Temple's inequality for the quantum Blume–Capel model on an open chain of three sites

The bonds ⟨ij⟩ are 1–2, 2–3. For spins 1, H = Σ J SᵢᶻSⱼᶻ + Σ D (Sᵢᶻ)² − Σ h Sᵢˣ. Enclose the lowest eigenvalue E₀ for
  (a) J = −2; D = 2; h = 1
  (b) J = −1; D = 1; h = 1

Bounds on energies and overlaps are rounded outwards (lower ones down, upper ones up). Percentages come from the rounded numbers as printed.

(a) To avoid roots, write each coefficient as ψ times √2 for every site with Sᶻ = 0. No off-diagonal element is positive, so by Perron–Frobenius some ground state is nonnegative and has every symmetry. Up to the site permutation (1 3), and flipping all spins, the amplitudes (with their weights) are ψ₁ on ↑↑↑ (2), ψ₂ on ↑↑0 (8), ψ₃ on ↑↑↓ (4), ψ₄ on ↑0↑ (4), ψ₅ on ↑00 (16), ψ₆ on ↑0↓ (4), ψ₇ on ↑↓↑ (2), ψ₈ on ↑↓0 (8), ψ₉ on 0↑0 (8), ψ₁₀ on 000 (8). The weight w counts the configurations that share an amplitude, times 2 for each site with Sᶻ = 0. H is symmetric for the squared norm Σ wψ², and ⟨H⟩ = Σ wψ(Hψ)/Σ wψ². On the amplitudes, H acts as
  (Hψ)₁ = 2ψ₁ − 2ψ₂ − ψ₄
  (Hψ)₂ = −(1/2)ψ₁ + 2ψ₂ − (1/2)ψ₃ − ψ₅ − ψ₉
  (Hψ)₃ = −ψ₂ + 6ψ₃ − ψ₆ − ψ₈
  (Hψ)₄ = −(1/2)ψ₁ + 4ψ₄ − 2ψ₅ − (1/2)ψ₇
  (Hψ)₅ = −(1/2)ψ₂ − (1/2)ψ₄ + 2ψ₅ − (1/2)ψ₆ − (1/2)ψ₈ − ψ₁₀
  (Hψ)₆ = −ψ₃ − 2ψ₅ + 4ψ₆
  (Hψ)₇ = −ψ₄ + 10ψ₇ − 2ψ₈
  (Hψ)₈ = −(1/2)ψ₃ − ψ₅ − (1/2)ψ₇ + 6ψ₈ − ψ₉
  (Hψ)₉ = −ψ₂ − ψ₈ + 2ψ₉ − ψ₁₀
  (Hψ)₁₀ = −2ψ₅ − ψ₉

Delete row and column 10. What is left maps (4, 3, 1, 2, 2, 2, 1, 1, 2) to (0, −1/2, 0, 3/2, 0, 3, 6, 1, 0), so none of its levels is below the smallest entry-by-entry ratio of the second vector to the first (Barta). By interlacing, the second level of these equations is at least β = −1/6. Then ⟨(H − E₀)(H − β)⟩ ≥ 0 gives E₀ ≥ ⟨H⟩ − σ²/(β − ⟨H⟩), for a state of variance σ² with ⟨H⟩ < β (Temple), while E₀ ≤ ⟨H⟩.

ψ = (1, 1, 0, 1, 2, 1, 0, 1, 2, 4) has Hψ = (−1, −5/2, −3, −1/2, −2, 0, −3, 2, −2, −6), and
  ⟨ψ|ψ⟩ = 2 + 8 + 4 + 64 + 4 + 8 + 32 + 128 = 250
  ⟨ψ|Hψ⟩ = −2 − 20 − 2 − 64 + 16 − 32 − 192 = −296
  ⟨Hψ|Hψ⟩ = 2 + 50 + 36 + 1 + 64 + 18 + 32 + 32 + 288 = 523
So ⟨H⟩ = −296/250 = −1.184 and σ² = 523/250 − (296/250)² ≈ 0.6901. In terms of the three sums, Temple's bound is (β⟨ψ|Hψ⟩ − ⟨Hψ|Hψ⟩)/(β⟨ψ|ψ⟩ − ⟨ψ|Hψ⟩), so E₀ ≥ [−(1/6)·(−296) − 523]/[−(1/6)·250 + 296] = −203/109 ≥ −1.8624.

ψ = (4, 5, 1, 3, 7, 3, 1, 2, 7, 16) has Hψ = (−5, −13/2, −4, −9/2, −17/2, −3, 3, −3, −9, −21), and
  ⟨ψ|ψ⟩ = 32 + 200 + 4 + 36 + 784 + 36 + 2 + 32 + 392 + 2048 = 3566
  ⟨ψ|Hψ⟩ = −40 − 260 − 16 − 54 − 952 − 36 + 6 − 48 − 504 − 2688 = −4592
  ⟨Hψ|Hψ⟩ = 50 + 338 + 64 + 81 + 1156 + 36 + 18 + 72 + 648 + 3528 = 5991
So ⟨H⟩ = −4592/3566 = −2296/1783 ≤ −1.2877 and σ² = 5991/3566 − (4592/3566)² ≈ 0.0218. Then E₀ ≥ [−(1/6)·(−4592) − 5991]/[−(1/6)·3566 + 4592] ≥ −1.3072. This state's squared overlap with the ground state is at least (β − ⟨H⟩)/(β − E₀) (Eckart), and so by the lower bound at least 0.982.

Hence −1.3072 ≤ E₀ ≤ −1.2877, a gap of 1.5% of the trial energy's depth below the best unsymmetrized configuration (at 0). Numerically (uncertified) E₀ ≈ −1.2903, so the lower bound has 87% of the slack.

(b) Now
  (Hψ)₁ = ψ₁ − 2ψ₂ − ψ₄
  (Hψ)₂ = −(1/2)ψ₁ + ψ₂ − (1/2)ψ₃ − ψ₅ − ψ₉
  (Hψ)₃ = −ψ₂ + 3ψ₃ − ψ₆ − ψ₈
  (Hψ)₄ = −(1/2)ψ₁ + 2ψ₄ − 2ψ₅ − (1/2)ψ₇
  (Hψ)₅ = −(1/2)ψ₂ − (1/2)ψ₄ + ψ₅ − (1/2)ψ₆ − (1/2)ψ₈ − ψ₁₀
  (Hψ)₆ = −ψ₃ − 2ψ₅ + 2ψ₆
  (Hψ)₇ = −ψ₄ + 5ψ₇ − 2ψ₈
  (Hψ)₈ = −(1/2)ψ₃ − ψ₅ − (1/2)ψ₇ + 3ψ₈ − ψ₉
  (Hψ)₉ = −ψ₂ − ψ₈ + ψ₉ − ψ₁₀
  (Hψ)₁₀ = −2ψ₅ − ψ₉

Delete row and column 5. What is left maps (5, 4, 2, 1, 1, 1, 2, 5, 5) to (−4, −9/2, −1, −1, 0, 0, −1/2, −6, −5), so β = −6/5.

ψ = (2, 2, 1, 1, 2, 1, 0, 1, 2, 3) has Hψ = (−3, −7/2, −1, −3, −7/2, −3, −3, −3/2, −4, −6), and
  ⟨ψ|ψ⟩ = 8 + 32 + 4 + 4 + 64 + 4 + 8 + 32 + 72 = 228
  ⟨ψ|Hψ⟩ = −12 − 56 − 4 − 12 − 112 − 12 − 12 − 64 − 144 = −428
  ⟨Hψ|Hψ⟩ = 18 + 98 + 4 + 36 + 196 + 36 + 18 + 18 + 128 + 288 = 840
So ⟨H⟩ = −428/228 = −107/57 ≤ −1.8771 and σ² = 840/228 − (428/228)² ≈ 0.1604. Then E₀ ≥ [−(6/5)·(−428) − 840]/[−(6/5)·228 + 428] = −408/193 ≥ −2.1140.

ψ = (8, 9, 4, 6, 10, 6, 2, 5, 10, 16) has Hψ = (−16, −17, −8, −13, −19, −12, −6, −8, −20, −30), and
  ⟨ψ|ψ⟩ = 128 + 648 + 64 + 144 + 1600 + 144 + 8 + 200 + 800 + 2048 = 5784
  ⟨ψ|Hψ⟩ = −256 − 1224 − 128 − 312 − 3040 − 288 − 24 − 320 − 1600 − 3840 = −11032
  ⟨Hψ|Hψ⟩ = 512 + 2312 + 256 + 676 + 5776 + 576 + 72 + 512 + 3200 + 7200 = 21092
So ⟨H⟩ = −11032/5784 = −1379/723 ≤ −1.9073 and σ² = 21092/5784 − (11032/5784)² ≈ 0.0087. Then E₀ ≥ [−(6/5)·(−11032) − 21092]/[−(6/5)·5784 + 11032] = −9817/5114 ≥ −1.9197. This state's squared overlap with the ground state is at least 0.982.

Hence −1.9197 ≤ E₀ ≤ −1.9073, a gap of 0.65% of the trial energy's depth below the best unsymmetrized configuration (at 0). Numerically E₀ ≈ −1.9092, so the lower bound has 85% of the slack.